12 repelling beads joined by 12 springs

Classical beads a to l move in three dimensions. Each of the springs ab, bc, bd, bl, de, ef, eg, eh, hi, ij, ik, il has the energy r²/2, and each of the 66 pairs of beads adds 1/r², r being their distance. Springs can cross. Enclose the lowest energy E₀.

Bounds are rounded outwards (lower ones down, upper ones up), the best c down, and energies in other dimensions up. Unless stated otherwise, gaps come from the printed bounds, and shares of the gap are rounded so that they add up.

For any w > 0, 1/r² ≥ m(w) − wr²/2 with m = √(2w), and equality at w = 2/r⁴. Giving each pair a weight w leaves Σ m(w) plus a quadratic form in the positions, with the matrix Ω = L − L(w), where L is the springs' graph Laplacian and L(w) that of the weights. So Ω ⪰ 0 proves E₀ ≥ Σ m(w).

Equal weights. The degrees are 1, 4, 1, 2, 4, 1, 1, 2, 4, 1, 1, 2, and det(λ − L) = λ(λ − 1)³(λ² − 7λ + 8)(λ³ − 7λ² + 11λ − 3)². Its lowest nonzero root, 0.3446, must cover the eigenvalue 12w of L(w), so w = 0.02871 (rounded down) and E₀ ≥ 15.81.

Paths. There are 12, 21, 15, 18 pairs at graph distances D = 1, 2, 3, 4. Try w = c/D⁴. By Cauchy–Schwarz a pair's r² is at most D times the sum of r² along a shortest path, so it loads each spring there by c/D³, shared equally among such paths. The loads, divided by c, are
bd bl de eh hi il: 1 + 4/8 + (11/2)/27 + 7/64 = 1.8131
ab bc ef eg ij ik: 1 + 3/8 + 2/27 + 5/64 = 1.5272
Loads up to 1 keep Ω ⪰ 0, so c ≈ 0.5515. The unrounded c gives m ≈ 1.0503, 0.2626, 0.1167, 0.0656 and E₀ ≥ 21.04. Testing Ω directly allows c = 0.6488, for 22.82.

Free weights. E is convex in the Gram matrix of the beads, so its minimum in 11 dimensions is easy to find, and its unrounded distances give the best w, here rounded down.
pairs | D | r | w | m | r in 3D
ab bc ef eg ij ik | 1 | 1.362 | 0.581 | 1.07796 | 1.36
bd bl de eh hi il | 1 | 1.467 | 0.431 | 0.92844 | 1.47
ac fg jk | 2 | 1.988 | 0.128 | 0.50596 | 1.98
ad al cd cl df dg fh gh hj hk jl kl | 2 | 2.422 | 0.0581 | 0.34088 | 2.42
be bi ei | 2 | 2.804 | 0.0323 | 0.25417 | 2.81
dh dl hl | 2 | 2.150 | 0.0936 | 0.43267 | 2.15
ae ai bf bg bj bk ce ci ej ek fi gi | 3 | 3.773 | 0.00986 | 0.14043 | 3.78
bh di el | 3 | 2.860 | 0.0298 | 0.24413 | 2.86
af ag aj ak cf cg cj ck fj fk gj gk | 4 | 4.635 | 0.00433 | 0.09306 | 4.42–4.85
ah ch dj dk fl gl | 4 | 3.919 | 0.00847 | 0.13015 | 3.92
Ω has the diagonal 0.129, 1.842, 0.129, 0.672, 1.842, 0.129, 0.129, 0.672, 1.842, 0.129, 0.129, 0.672, and exact elimination finds only the positive pivots 0.129, 0.484, 0.003, 0.343, 1.04, 0.02, 0.002, 0.105, 0.05, 0.001, 0.001. So E₀ ≥ 24.022. Weights of 14 digits (0.01 s) give 24.0376, and with the best of 150 descents in 3D,
24.0376 ≤ E₀ ≤ 24.0425.

Relative to the upper bound, the gap is 34% with equal weights, 12% with paths, 5.1% with the best c and 0.020% with free weights. The relaxed optimum spans 5 dimensions (numerically), with Σx² = 25.7, 25.7, 1.98, 1.98, 1.98 along its principal axes. The trial has Σx² = 25.8, 25.8, 5.89. Of the gap, from unrounded values, 0.1% is the quadratic form Ω, and the tangents lose 99.9%, led by the row of af (99.2%). The best energies found in 1D (41.6273) and in 2D (24.3502) obey the same bound.